Two-sided bounds on the four lowest S levels of charges −1, −2, +6 with masses 10, 1, ∞

Particles 1, 2 and 3 have charges −1, −2, +6 and masses 10, 1, ∞, and move in continuous space. With ħ = 1,
H = p₁²/20 + p₂²/2 − 6/r₁ − 12/r₂ + 2/r₁₂,
where r₁ and r₂ are measured from particle 3.
The S sector has L = 0 and even parity. Its continuum starts at E∞ = −180, the 1s energy of the pair (1, 3). Enclose its lowest levels E₁ ≤ E₂ ≤ E₃ ≤ E₄, relative to the binding energies Bₖ = E∞ − Eₖ.

Bounds and the final ranges are rounded outwards (lower ends down, upper ends up). Gaps, shortfalls and percentages in the text come from the printed numbers, unless stated otherwise.

Dropping the repulsion. Removing the positive term 2/r₁₂ lowers every level and leaves the hydrogenic energies −180/n₁² − 72/n₂², of which those with both particles above 1s lie in the continuum. So E₁ ≥ −252.00 (1s1s), E₂ ≥ −198.00 (1s2s), E₃ ≥ −188.00 (1s3s), E₄ ≥ −184.50 (1s4s) and E₅ ≥ −182.88 (1s5s). Particle 1's orbital is named first. The radial functions begin 1s ∝ exp(−60r₁), 1s ∝ exp(−12r₂), 2s ∝ (1 − 6r₂) exp(−6r₂), 3s ∝ (1 − 8r₂ + (32/3)r₂²) exp(−4r₂) and 4s ∝ (1 − 9r₂ + 18r₂² − 9r₂³) exp(−3r₂).

Bazley's projection. Part of the repulsion can be put back: summed over the lowest j of these states, Cauchy–Schwarz gives 1/r₁₂ ≥ Σ |m⟩(D⁻¹)ₘₙ⟨n| with Dₘₙ = ⟨m|r₁₂|n⟩. For 1s1s, 1s2s, 1s3s and 1s4s,
D ≈ [0.128, −0.0459, −0.0200, −0.0121; −0.0459, 0.501, −0.154, −0.0654; −0.0200, −0.154, 1.13, −0.317; −0.0121, −0.0654, −0.317, 2.00],
2D⁻¹ ≈ [16.4, 1.71, 0.593, 0.249; 1.71, 4.40, 0.705, 0.266; 0.593, 0.705, 1.97, 0.339; 0.249, 0.266, 0.339, 1.06],
whose diagonal keeps 72%, 75%, 75% and 72% of their mean repulsions 22.8, 5.85, 2.62 and 1.48. Adding such a matrix, unrounded, to the j energies and diagonalizing gives the bounds below, for some of the j tried. States left out keep their energies, and are named in brackets where they set a bound.
j | up to | E₁ ≥ | E₂ ≥ | E₃ ≥ | E₄ ≥ | E₅ ≥
1 | 1s1s | −236.40 | −198.00 (1s2s) | −188.00 (1s3s) | −184.50 (1s4s) | −182.88 (1s5s)
2 | 1s2s | −235.93 | −193.82 | −188.00 (1s3s) | −184.50 (1s4s) | −182.88 (1s5s)
4 | 1s4s | −235.75 | −193.61 | −186.00 | −183.38 | −182.88 (1s5s)
5 | 1s5s | −235.73 | −193.59 | −185.98 | −183.35 | −182.14
6 | 1s6s | −235.71 | −193.57 | −185.96 | −183.33 | −182.13
16 | 1s16s | −235.68 | −193.55 | −185.94 | −183.32 | −182.11

Temple and Lehmann. Take the bound on E₅ as ρ = −182.11. No level lies between E₄ and ρ, so (H − E₄)(H + 182.11) ≥ 0. Any ψ with ⟨H⟩ < −182.11 and variance σ² then gives E₄ ≥ ⟨H⟩ − σ²/(−182.11 − ⟨H⟩). Temple's bound uses the fourth Rayleigh–Ritz function, and Lehmann's the function that maximizes the right-hand side, among
ψ = P(Ω) exp(−60r₁ − 2.5r₂) + P(Ω − 1) exp(−60r₁ − 9.6r₂) + P(Ω − 2) exp(−60r₁ − 37r₂),
where each P(n) is any polynomial of degree n in r₁, r₂, r₁₂ (absent for n < 0). For φ = exp(−60r₁ − 2.5r₂), with θᵢ the angle at particle i,
Hφ/φ ≈ −183.125 − 9.5/r₂ + 2/r₁₂,
[H, r₁₂]φ/φ ≈ −1.1/r₁₂ + 6 cos θ₁ + 2.5 cos θ₂,
so a factor 1 + 1.82r₁₂ cancels φ's pole at r₁₂ = 0. The table gives the Ritz upper bound, that function's variance, the two lower bounds, and the gap from Lehmann to Ritz.
Ω | terms | Ritz | σ² | Temple | Lehmann | gap/B₄ | seconds
1 | 5 | −10.0 | 14500 | – | – | – | 0.01
2 | 15 | −182.473 | 222 | −795 | −185.6 | 1.0 | 0.02
3 | 34 | −183.13809 | 0.0997 | −183.236 | −183.170 | 0.010 | 0.05
4 | 65 | −183.13812 | 0.0104 | −183.149 | −183.1425 | 0.0014 | 0.1
5 | 111 | −183.13812 | 0.00126 | −183.1394 | −183.13879 | 2.1e-4 | 0.5
6 | 175 | −183.138125 | 2.98e-4 | −183.13842 | −183.13829 | 5.3e-5 | 1
7 | 260 | −183.138125 | 1.13e-4 | −183.13824 | −183.138183 | 1.8e-5 | 4
Up to Ω = 1 the Ritz value exceeds −182.11, so no lower bound is given. Interval arithmetic certifies −183.138183 ≤ E₄ ≤ −183.138125, and the upper bound gives the scale B₄ ≈ 3.138.

A certificate of 11 terms:
ψ = (1 − 7.419r₂ + 12.46r₂² − 15.6r₂²r₁₂ + 15.48r₂r₁₂² − 5.117r₁₂³) exp(−60r₁ − 2.5r₂) + (−1.323r₂ + 1.39r₁₂ − 2.981r₁₂²) exp(−60r₁ − 9.6r₂) + (0.02917 + 0.3518r₁₂) exp(−60r₁ − 37r₂)
has ⟨H⟩ ≈ −183.1380 and σ² ≈ 0.0742. Subtracting 0.0742/1.028 gives E₄ ≥ −183.211, which is 0.023 B₄ short of the upper bound. Refitting without each term in turn, with unrounded coefficients, multiplies the shortfall by 22, 27, 30, 20, 6.0, 3.2, 2.0, 7.0, 2.8, 1.8, 1.3.

Where the slack in E₄ is. By quadrature, each range of the larger distance holds these shares of the Ritz function's probability and variance:
max(r₁, r₂) | probability at Ω = 5 | σ² at Ω = 2 | σ² at Ω = 5
below 0.008 | < 0.1% | 5.7% | 8.7%
0.008 to 0.1 | 0.4% | 87.7% | 75.6%
0.1 to 2 | 22.7% | 6.4% | 15.3%
2 to 6 | 76.9% | 0.2% | 0.4%
above 6 | < 0.1% | < 0.1% | < 0.1%

Level 3. The lower bound on E₄, rounded down, now serves as ρ = −183.14, with
ψ = P(Ω) exp(−60r₁ − 4.3r₂) + P(Ω − 1) exp(−60r₁ − 19r₂) + P(Ω − 2) exp(−60r₁ − 81r₂). Its first term has Hφ/φ ≈ −189.245 − 7.7/r₂ + 2/r₁₂.
Ω | terms | Ritz | σ² | Temple | Lehmann | gap/B₃ | seconds
1 | 5 | −117.2 | 45300 | – | – | – | 0.01
2 | 15 | −185.01 | 271 | −330 | −189.0 | 0.71 | 0.02
3 | 34 | −185.558 | 24.4 | −196 | −185.630 | 0.013 | 0.04
4 | 65 | −185.5857 | 1.31 | −186.13 | −185.5889 | 5.7e-4 | 0.2
5 | 111 | −185.58670 | 0.0445 | −185.605 | −185.58720 | 8.9e-5 | 0.5
6 | 175 | −185.58673 | 0.00174 | −185.58745 | −185.58687 | 2.5e-5 | 1
7 | 260 | −185.586731 | 2.55e-4 | −185.58684 | −185.586777 | 8.2e-6 | 3
Up to Ω = 1 the Ritz value exceeds −183.14, so no lower bound is given. At Ω = 2, by the unrounded values, Lehmann gives up about 0.14 in ⟨H⟩ to cut σ² from 271 to 6.99. So −185.586777 ≤ E₃ ≤ −185.586731, and the upper bound gives the scale B₃ ≈ 5.587.

A certificate of 10 terms:
ψ = (1 − 5.02r₂ − 8.53r₂² + 19.8r₂³) exp(−60r₁ − 4.3r₂) + (0.55 + 1.14r₂ + 2.73r₁₂ + 24.6r₁² + 23.9r₂r₁₂ − 13r₁₂²) exp(−60r₁ − 19r₂)
has ⟨H⟩ ≈ −185.5076 and σ² ≈ 0.365. Subtracting 0.365/2.3676 gives E₃ ≥ −185.662, which is 0.013 B₃ short of the upper bound. Refitted without each term in turn, the shortfall grows by factors of 4.9, 3.1, 2.9, 51, 3.0, 1.1, 17, 1.4, 2.6, 2.2.

Uncertified moments of three trial functions for E₃, where a cusp is the mean logarithmic slope of ψ at contact:
function | Ritz, Ω = 2 | Lehmann, Ω = 2 | Ritz, Ω = 7
⟨r₁⟩ | 0.02501 | 0.02501 | 0.02501
⟨r₂⟩ | 1.044 | 1.001 | 1.343
⟨r₁₂⟩ | 1.045 | 1.001 | 1.343
⟨1/r₁₂⟩ | 1.568 | 1.813 | 1.102
cusp in r₁ (Kato's value: −60) | −59.98 | −59.99 | −60.00
cusp in r₂ (Kato's value: −12) | 6.600 | −11.75 | −12.01
cusp in r₁₂ (Kato's value: 1.818) | 1.35 | 1.61 | 1.80

Level 2. The lower bound on E₃, rounded down, now serves as ρ = −185.59, with
ψ = P(Ω) exp(−60r₁ − 6.5r₂) + P(Ω − 1) exp(−60r₁ − 23r₂) + P(Ω − 2) exp(−60r₁ − 81r₂). Its first term has Hφ/φ ≈ −201.125 − 5.5/r₂ + 2/r₁₂.
Ω | terms | Ritz | σ² | Temple | Lehmann | gap/B₂ | seconds
1 | 5 | −191.346 | 395 | −260 | −205 | 1.1 | 0.01
2 | 15 | −192.566 | 40.2 | −198.4 | −192.74 | 0.014 | 0.02
3 | 34 | −192.6048 | 1.49 | −192.82 | −192.6149 | 8.0e-4 | 0.05
4 | 65 | −192.6057 | 0.0492 | −192.6128 | −192.6070 | 1.0e-4 | 0.2
5 | 111 | −192.605755 | 0.00568 | −192.60657 | −192.60608 | 2.6e-5 | 0.5
6 | 175 | −192.605756 | 0.00179 | −192.60602 | −192.60587 | 9.0e-6 | 1
7 | 260 | −192.6057562 | 6.52e-4 | −192.605850 | −192.605799 | 3.4e-6 | 4
At Ω = 2, by the unrounded values, Lehmann gives up about 0.044 in ⟨H⟩ to cut σ² from 40.2 to 1.47. So −192.605799 ≤ E₂ ≤ −192.6057562, and the upper bound gives the scale B₂ ≈ 12.61.

A certificate of 9 terms:
ψ = (1 − 4.52r₂ − 9.87r₂³) exp(−60r₁ − 6.5r₂) + (−0.205 − 3.3r₂ + 1.42r₁₂ − 18.4r₂² + 15.9r₂r₁₂ − 5.57r₁₂²) exp(−60r₁ − 23r₂)
has ⟨H⟩ ≈ −192.6023 and σ² ≈ 0.409. Subtracting 0.409/7.0123 gives E₂ ≥ −192.661, which is 0.0044 B₂ short of the upper bound. Refitted without each term in turn, the shortfall grows by factors of 14, 14, 20, 1.8, 2.4, 20, 1.7, 4.1, 1.9.

What mattered for E₂. With the space at Ω = 5 restricted in one way at a time, the unrounded bounds lie this far from the unrounded Ritz value at Ω = 7, in units of B₂:
restriction | terms | Ritz above | Lehmann below
full space | 111 | 4.6e-8 | 2.6e-5
without exp(−60r₁ − 23r₂) | 76 | 2.6e-6 | 4.7e-4
without exp(−60r₁ − 81r₂) | 91 | 6.7e-8 | 3.1e-5
no r₁₂ in P | 46 | 5.2e-4 | 0.025
even powers of r₁₂ in P | 69 | 5.9e-5 | 0.022
P linear in r₁₂ | 77 | 4.5e-6 | 0.0027
P quadratic in r₁₂ | 96 | 1.2e-7 | 9.7e-5
exact cusps for each exponential | 69 | 3.8e-7 | 8.3e-5

Level 1. The lower bound on E₂, rounded down, now serves as ρ = −192.7, with
ψ = P(Ω) exp(−60r₁ − 18r₂) + P(Ω − 1) exp(−81r₁ − 12r₂) + P(Ω − 1) exp(−60r₁ − 27r₂) + P(Ω − 2) exp(−60r₁ − 42r₂). Its first term has Hφ/φ ≈ −342 + 6/r₂ + 2/r₁₂.
Ω | terms | Ritz | σ² | Temple | Lehmann | gap/B₁ | seconds
0 | 1 | −201.39 | 16060 | −2050 | −2050 | 36 | 0.01
1 | 6 | −229.77 | 1250 | −264 | −233.4 | 0.071 | 0.01
2 | 19 | −230.845 | 56.2 | −232.4 | −230.902 | 0.0011 | 0.04
3 | 44 | −230.8667 | 1.35 | −230.903 | −230.8703 | 7.1e-5 | 0.1
4 | 85 | −230.86699 | 0.0674 | −230.8688 | −230.86767 | 1.3e-5 | 0.3
5 | 146 | −230.867004 | 0.0152 | −230.86741 | −230.86719 | 3.7e-6 | 0.9
6 | 231 | −230.867005 | 0.00540 | −230.86715 | −230.867065 | 1.2e-6 | 3
At Ω = 1, by the unrounded values, Lehmann gives up about 0.99 in ⟨H⟩ to cut σ² from 1250 to 166. So −230.867065 ≤ E₁ ≤ −230.867005, and the upper bound gives the scale B₁ ≈ 50.87.

A certificate of 8 terms:
ψ = (r₂ − r₂² + 1.6r₂r₁₂ + 0.092r₁r₁₂ − 0.53r₁₂² + 11r₂³) exp(−60r₁ − 18r₂) + (0.066 + 0.12r₁₂) exp(−60r₁ − 27r₂)
has ⟨H⟩ ≈ −230.711 and σ² ≈ 11.1. Subtracting 11.1/38.011 gives E₁ ≥ −231.01, which is 0.0028 B₁ short of the upper bound. Refitted without each term in turn, the shortfall grows by factors of 750, 3.1, 4.9, 1.0, 2.2, 11, 910, 19.

Lehmann's bound on E₁ at Ω = 4, with other proved values of ρ, each rounded down, and its shortfall from the upper bound −230.867005:
level that ρ bounds, and how | ρ | E₁ ≥ | shortfall/B₁
E₂, no repulsion | −198 | −230.86778 | 1.5e-5
E₂, Bazley, j = 16 | −193.6 | −230.86769 | 1.3e-5
E₂, as above | −192.7 | −230.86767 | 1.3e-5
Lehmann's method can also skip a level. Bazley gives E₃ ≥ −186, and if (H − E)(H + 186) is negative on a two-dimensional space, then two levels lie in between, so E₁ > E. At Ω = 4 that gives E₁ ≥ −230.86757, and cuts the shortfall from 1.3e-5 to 1.1e-5 B₁.

Bazley's slack. At j = 16, with an eigenvector of about 0.999 1s1s − 0.042 1s2s − 0.013 1s3s − 0.0062 1s4s + …, the bound E₁ ≥ −235.68 falls short of the best upper bound by 0.095 B₁. By the unrounded bounds, adding the single state 2s2s recovers 0.0023% of the shortfall, 2p2p 0.14%, 2p3p 0.017% and 3p2p 0.022%. Adding 2s3s or 3s2s recovers under 0.001%. These gains needn't add, and these states together recover 0.22%.

What follows. Far out, particle 2 feels −10/r, so B = 50/ν² defines an effective quantum number ν. The last 3 columns show how far each lower bound falls short of the best upper one, divided by that level's scale.
k | Bₖ | ν | no repulsion | Bazley | Lehmann
1 | 50.867005 to 50.867065 | 0.9914 to 0.9915 | 0.42 | 0.095 | 1.2e-6
2 | 12.6057562 to 12.6057990 | 1.9915 to 1.9916 | 0.43 | 0.075 | 3.4e-6
3 | 5.586731 to 5.586777 | 2.9916 to 2.9917 | 0.43 | 0.063 | 8.2e-6
4 | 3.138125 to 3.138183 | 3.9915 to 3.9917 | 0.43 | 0.058 | 1.8e-5